A wire network of four cells at flux 1/3 per square

· 1 · ·
2 3 4 4
2 3 4 4

Equal digits mark the unit squares of one cell, and thin wires follow the cells' outlines. With f = 1/3 flux quanta per square, bound the lowest eigenvalue λ of (−i d/ds − a)², where a is the vector potential along a wire and junctions are Kirchhoff. In a superconductor, λ sets the Little–Parks shift of Tc.

Bounds are rounded outwards (lower ones down, upper ones up). Percentages come from the printed bounds.

From the picture's lower left corner, the junctions are at A(1, 2), B(2, 2), C(1, 0), D(2, 0). A ring of length P whose flux is δ from an integer costs at least (2πδ/P)². Share out each wire's kinetic energy among rings:

cells enclosed | wires | P | flux | level | share | share×level ≥
1 | AB AB′ | 4 | 1/3 | π²/36 | 1/5 | 0.0548
2 | AC AC′ | 6 | 2/3 | π²/81 | 2/5 | 0.0487
3 | AB AC BD CD | 6 | 2/3 | π²/81 | 2/5 | 0.0487
4 | BD BD′ | 8 | 4/3 | π²/144 | 3/5 | 0.0411
2, 3, 4 | AB AC′ BD′ CD | 12 | 8/3 | π²/324 | 2/5 | 0.0121

No wire's shares may exceed 1 in all, and each wire collects share×level from every ring through it. The phase θ is for later.

wire | cells beside it | ℓ | θ = 2πf∫x dy | share used | cost per probability
AB | 1, 3 | 1 | 0 | 1 | 0.0548 + 0.0487 + 0.0121 = 0.1156
AB′ | 1 | 3 | −2π/3 | 1/5 | 0.0548
AC | 2, 3 | 2 | −4π/3 | 4/5 | 0.0487 + 0.0487 = 0.0974
AC′ | 2 | 4 | 0 | 4/5 | 0.0487 + 0.0121 = 0.0608
BD | 3, 4 | 2 | −8π/3 | 1 | 0.0487 + 0.0411 = 0.0898
BD′ | 4 | 6 | −16π/3 | 1 | 0.0411 + 0.0121 = 0.0532
CD | 3 | 1 | 0 | 4/5 | 0.0487 + 0.0121 = 0.0608

The cheapest wire bounds the whole, so λ ≥ 0.0532, set by BD′. From above, London's trial state has constant modulus. If its phase winds (0, 1, 1, 1) times around the cells, its loop currents 2πj obey Kirchhoff's equations, with lengths as resistances and winding − flux as the source:

4j₁ − j₃ = −1/3
6j₂ − 2j₃ = 1 − 2/3
−j₁ − 2j₂ + 6j₃ − 2j₄ = 1 − 2/3
−2j₃ + 8j₄ = 1 − 4/3

Thus j = (−18, 20, 16, −7)/264, and Σj×(right side) = 61/792. Times 4π², over the total length 19, this gives λ ≤ 0.1601. The windings (0, 0, 1, 1) give the next-lowest value, 0.2419.

Solving on each wire gives an exact count. The levels below k² number Σ⌊kℓ/π⌋ plus the negative pivots of the Hermitian matrix with diagonal Σ cot kℓ and off-diagonals −Σexp(iθ)/sin kℓ.

Here every kℓ is below π, so only the pivots count.

k | pivots, A to D | count
0.3529 | 4.61, 2.46, 3.43, 0.00051 | 0
0.353 | 4.61, 2.46, 3.42, −0.0027 | 1

The count gives 0.124538 ≤ λ ≤ 0.124609. The rings reach 43% of that upper bound, and London's exceeds it by 28%.

The three methods at this and other fields:

flux f | rings' bound, best shares | λ | London's bound | windings
1/20 | 0.0191 | 0.0319 to 0.0320 | 0.0326 | (0, 0, 0, 0)
1/10 | 0.0517 | 0.101 to 0.102 | 0.122 | (0, 0, 0, 1)
1/5 | 0.0400 | 0.106 to 0.107 | 0.174 | (0, 1, 0, 1)
3/10 | 0.0392 | 0.110 to 0.111 | 0.185 | (0, 0, 1, 1)
1/3 | 0.0548 | 0.124538 to 0.124609 | 0.161 | (0, 1, 1, 1)
2/5 | 0.0546 | 0.136 to 0.137 | 0.171 | (0, 1, 1, 2)
1/2 | 0.0379 | 0.0576 to 0.0577 | 0.137 | (0, 1, 1, 2)